A Delsarte–Yudin test of an eigenspace embedding of the M23 graph with all antipodes as a ground state of 1/r³ on S²¹

N = 506 classical particles lie on the unit sphere in ℝ²², and r is the chord between two. The energy E sums 1/r³ over all 127765 pairs, and E₀ is its minimum. The candidate is the vertices of the M23 graph, which is distance-regular with intersection array {112, 75; 1, 60}, projected on the eigenspace −26 of its adjacency matrix and normalized, together with their negatives.

Bounds are rounded outwards (lower ones down, upper ones up). Unlike other decimals, differences from a bound (also as percentages) use its printed value, and shares of the slack are rounded so that they add up.

A vertex has 112, 140 others at graph distances 1, 2. The eigenvalue equation for the inner products t_i at distance i reads 112t₁ = −26, 1 + 36t₁ + 75t₂ = −26t₁, so they are −13/56, 5/28. Their squares sum to 23/2 over all vertices, which confirms the dimension 253/(23/2) = 22. The negatives repeat each count with the opposite sign.

With t = x·y = 1 − r²/2, a pair has f(t) = 1/(2 − 2t)^(3/2). The zonal polynomials of S²¹ are P₁ = t, P₂ = (22t² − 1)/21, P₃ = (8t³ − t)/7, P₄ = (208t⁴ − 48t² + 1)/161, P₅ = (728t⁵ − 260t³ + 15t)/483, … Decimals are calculated from unrounded values, and then rounded.
t | partners n | f | P₂ | P₃ | P₄ | P₅
−1 | 1 | 0.125 | 1 | −1 | 1 | −1
−13/56 | 112 | 0.2585017 | 97/10976 | 2899/153664 | −0.0061035 | −0.0014913
−5/28 | 140 | 0.2763256 | −39/2744 | 365/19208 | −533/268912 | −5925/2151296
5/28 | 140 | 0.474898 | −39/2744 | −365/19208 | −533/268912 | 5925/2151296
13/56 | 112 | 0.5254536 | 97/10976 | −2899/153664 | −0.0061035 | 0.0014913
So E/N = ½ Σ n f = 96.54965. The candidate's structure factors S_k = 1 + Σ n P_k are S₁ = 0, S₂ = 0, S₃ = 0, S₄ = 1495/19208, S₅ = 0, so it's a 3-design. Any configuration's S_k are sums of squares, and for h = Σ c_k P_k,
2E/N = 506c₀ − h(1) + Σ n (f − h) + Σ_(k≥1) c_k S_k.
A bound needs h ≤ f and c₁, c₂, … ≥ 0.

In an ideal 4-design, the 505 partners would have Σt = −1, Σt² = 22, Σt³ = −1, Σt⁴ = 15/8. Radau quadrature puts them at −1 and the roots of 24t² − 1, that is at −1, −0.2041, 0.2041, with weights 1, 252, 252. Let h touch f nearby. The divided differences of f at −1, −1/5, −1/5, 1/5, 1/5 are
order 0: 0.125, 0.2689572, 0.2689572, 0.4941059, 0.4941059
order 1: 0.1799465, 0.3361965, 0.5628718, 0.9264485
order 2: 0.1953125, 0.5666882, 0.9089419
order 3: 0.3094798, 0.8556342
order 4: 0.4551286
Newton's products expand as
t + 1 = 1 + P₁
(t + 1)(t + 1/5) = 27/110 + (6/5) P₁ + (21/22) P₂
(t + 1)(t + 1/5)² = 57/550 + (113/200) P₁ + (147/110) P₂ + (7/8) P₃
(t + 1)(t + 1/5)²(t − 1/5) = 109/22000 + (51/500) P₁ + (2667/7150) P₂ + (21/20) P₃ + (161/208) P₄
So h = 0.3872151 + 0.6356007 P₁ + 0.7697784 P₂ + 0.7486799 P₃ + 0.3522871 P₄. The slack f − h = (t + 1)(t + 1/5)²(t − 1/5)² f⁽⁵⁾(ξ)/120 is nonnegative, like every derivative of f. Hence E₀/N ≥ (506c₀ − h(1))/2 ≈ (506 × 0.3872151 − 2.893561)/2, and
96.5186 ≤ E₀/N ≤ 96.5497.

These bounds differ by 0.0311, which is 1.6% of the 1.99 saved over random positions. Of the slack, 10.8% comes from t = −13/56, 5.2% from t = −5/28, 10.9% from t = 5/28, 28.9% from t = 13/56 and 44.2% from S₄.

Lower degrees give 89.0 (degree 1, contacts at −0.002), 92.4 (degree 2, contacts at −1, 0.042) and 96.32 (degree 3, contacts at −0.231, 0.188).